Exactly solvable pieces for the spin-1/2 Heisenberg model on the J₁–J₂ kagome lattice, J = (1, 1)

Spins 1/2 sit on the infinite J₁–J₂ kagome lattice. Its 2D cell has three sites (A1 to A3), and A2(1,−1) is A2 shifted by (1,−1) cells. Each cell's twelve bonds form two symmetry classes:
class 1, J₁ = 1: A1–A2, A1–A2(1,−1), A1–A3, A1–A3(0,−1), A2–A3, A2–A3(−1,0) (first neighbours, making a connected net)
class 2, J₂ = 1: A1–A2(1,0), A1–A2(0,−1), A1–A3(−1,0), A1–A3(1,−1), A2–A3(0,−1), A2–A3(−1,1) (second neighbours, making separate nets)
H = Σ J Sᵢ·Sⱼ counts each bond once, with ħ = 1. Bound the ground-state energy per site, e.

Decimal bounds are rounded outwards (lower ones down, upper ones up). Gaps and percentages come from the printed numbers.

Let cₖ be the mean of ⟨S·S⟩ over class k. The classes have 2 and 2 bonds per site, so e = 2c₁ + 2c₂. An operator inequality on a small piece, averaged over its symmetry copies, constrains c₁ and c₂ in any state. Minimizing e under such constraints gives a lower bound. A piece's sites are numbered as listed, and a sum of spins shares its letter with its quantum number.

Single bonds allow −3/4 ≤ c₁, c₂ ≤ 1/4, so e ≥ −3, with the optimum c = (−3/4, −3/4).

Stars.
(a) On the eight-arm star {A1, A2, A3, A2(1,0), A2(0,−1), A3(−1,0), A3(0,−1), A2(1,−1), A3(1,−1)}, K = S₂+…+S₉ and T = S₁+K give S₁·K = (1/2)T(T+1) − (1/2)K(K+1) − 3/8, with minimum −5/2 at (K, T) = (4, 7/2) (next −2 at (3, 5/2), then −3/2 at (2, 3/2)). Its bonds 1–2, 1–3, 1–7, 1–8 (class 1) and 1–4, 1–5, 1–6, 1–9 (class 2) give 4c₁ + 4c₂ ≥ −5/2, which the last optimum's −6 violates.
By (a), e = (1/2)(4c₁ + 4c₂) ≥ −5/4, now at c = (−1/4, −3/8).

Simplices.
(b) On the triangle {A1, A2(1,0), A3(1,−1)}, T = S₁+S₂+S₃ gives S₁·S₂ + S₁·S₃ + S₂·S₃ = (1/2)T(T+1) − 9/8, with minimum −3/4 at T = 1/2 (next 3/4 at 3/2). Its three bonds of class 2 give 3c₂ ≥ −3/4, which the last optimum's −9/8 violates.
(c) The triangle {A1, A3, A2(1,0)} has the levels of (b). Its bonds 1–2, 2–3 (class 1) and 1–3 (class 2) give 2c₁ + c₂ ≥ −3/4, which the last optimum's −7/8 violates.
By (b) and (c), e = (1/3)(3c₂) + (2c₁ + c₂) ≥ −1/4 − 3/4 = −1, now at c = (−1/4, −1/4).

Complete multipartite pieces gain nothing, as c = (−1/4, −1/4) still satisfies all 3 inequalities kept for these pieces, which aren't listed here.

Pieces with weighted inner bonds.
(d) On the four-triangle windmill {A1, A2, A3(−1,0), A3, A2(1,0), A2(0,−1), A3(0,−1), A2(1,−1), A3(1,−1)}, K = S₂+S₃, L = S₄+S₅, M = S₆+S₇, N = S₈+S₉, P = K+L+M+N and T = S₁+P give 2S₁·P + S₈·S₉ + S₆·S₇ + S₄·S₅ + S₂·S₃ = T(T+1) − P(P+1) + (1/2)N(N+1) + (1/2)M(M+1) + (1/2)L(L+1) + (1/2)K(K+1) − 15/4, with minimum −4 at (K, L, M, N, P, T) = (0, 0, 0, 1, 1, 1/2), (0, 0, 1, 1, 2, 3/2), (0, 1, 1, 1, 3, 5/2) and (1, 1, 1, 1, 4, 7/2) (next −3), up to swapping like groups of sites. Its eight class-1 and four class-2 bonds, counted with their weights, give 12c₁ + 8c₂ ≥ −4, which the last optimum's −5 violates.
(e) The four-triangle windmill {A1, A2, A3(0,−1), A3, A2(1,−1), A2(1,0), A3(1,−1), A2(0,−1), A3(−1,0)} has the levels of (d). Its four class-1 and eight class-2 bonds, counted with their weights, give 8c₁ + 12c₂ ≥ −4, which the last optimum's −5 violates.
By (d) and (e), e = (1/10)(12c₁ + 8c₂) + (1/10)(8c₁ + 12c₂) ≥ −2/5 − 2/5 = −4/5, now at c = (−1/5, −1/5).

Trial states give upper bounds.
Point the spins in a plane, with A1 at 0°, A2 at 120°, A3 at 240° in every cell. Then c₁ = (1/4)cos 120° and c₂ = (1/4)cos 120°, so e ≤ −1/2 = −0.5.
Put A3 down and A1 and A2 up in every cell. Then 4 of 6 and 4 of 6 bonds are antiparallel, so c = (−1/12, −1/12) and e ≤ −1/3 < −0.3333.
On each antiparallel bond, with i up and j down, now apply exp(−2iθ SˣᵢSʸⱼ), and write s = sin θ, u = cos θ. These gates commute, and a partner of spin S shortens a site's mean spin by u^(2S). Summing 2S over a site's partners gives m = 4 (A1, A2) and 8 (A3). With g = uᵐ⁻¹, a gated bond's ⟨S·S⟩ is multiplied by gᵢgⱼ + s(gᵢ + gⱼ), and any other's by u^(2S) for each partner that its ends don't share:
  c₁ = (1/12)u² − (1/6)u¹⁰ − (1/6)su³ − (1/6)su⁷
  c₂ = (1/12)u⁴ − (1/6)u¹⁰ − (1/6)su³ − (1/6)su⁷
At s = 0.2, c ≈ (−0.11614, −0.11934) and e ≤ −0.4709.
Or isolate the braced square {A2, A3, A1, A1(0,1)} and the bond {A2(0,1), A3(0,1)}, repeated by (1,0) and (1,−2). Rotation-averaged ground states make all other bonds vanish. On {A2, A3, A1, A1(0,1)}, K = S₃+S₄ and T = S₁+S₂+K give S₁·S₂ + S₁·K + S₂·K = (1/2)T(T+1) − (1/2)K(K+1) − 3/4, with minimum −7/4 at (K, T) = (1, 0). So e ≤ (−7/4 − 3/4)/6 = −5/12 < −0.4166.

Each row keeps the pieces above it, except in the last column. Gaps run from the exact fractions above to the −1/2 of the coplanar state, relative to its magnitude.
pieces added | inequalities kept for these pieces (the strongest for each left side) | e ≥ | gap | e ≥ from these and single bonds
single bonds | 4 | −3.0000 | 500% | −3.0000
stars | 7 | −1.2500 | 150% | −1.2500
simplices | 3 | −1.0000 | 100% | −1.0000
complete multipartite pieces | 3 | −1.0000 | 100% | −1.0000
pieces with weighted inner bonds | 50 | −0.8000 | 60% | −0.8000
The last column also rests on:
  4c₁ + 4c₂ ≥ −2, from equal weights on the square pyramid {A1, A2, A2(0,−1), A3(−1,0), A3(0,−1)}
  for complete multipartite pieces, e = (1/2)(4c₁ + 4c₂) ≥ −1
Of the inequalities kept in all rows together, 57 aren't printed above, as no bound in the table needs them.

So −0.8000 ≤ e ≤ −0.5000. The coplanar state, with c = (−1/8, −1/8), leaves slack 3/2 in (d) and 3/2 in (e). Multiplied by 1/10 and 1/10, that is 50% and 50% of the gap of 3/10. With e ≤ −1/2, single bonds and the lettered inequalities force −0.500 ≤ c₁ ≤ 0.000; c₂ ≥ −0.250.

Varying J₂ alone also uses:
  3c₁ ≥ −3/4, from equal weights on the triangle {A1, A2, A3}
The bound is then a broken line:
J₂ | optimal c | e ≥
0 to 2/3 | (−1/4, −1/8) | −1/2 − (1/4)J₂
2/3 to 3/2 | (−1/5, −1/5) | −2/5 − (2/5)J₂
3/2 to 2 | (−1/8, −1/4) | −1/4 − (1/2)J₂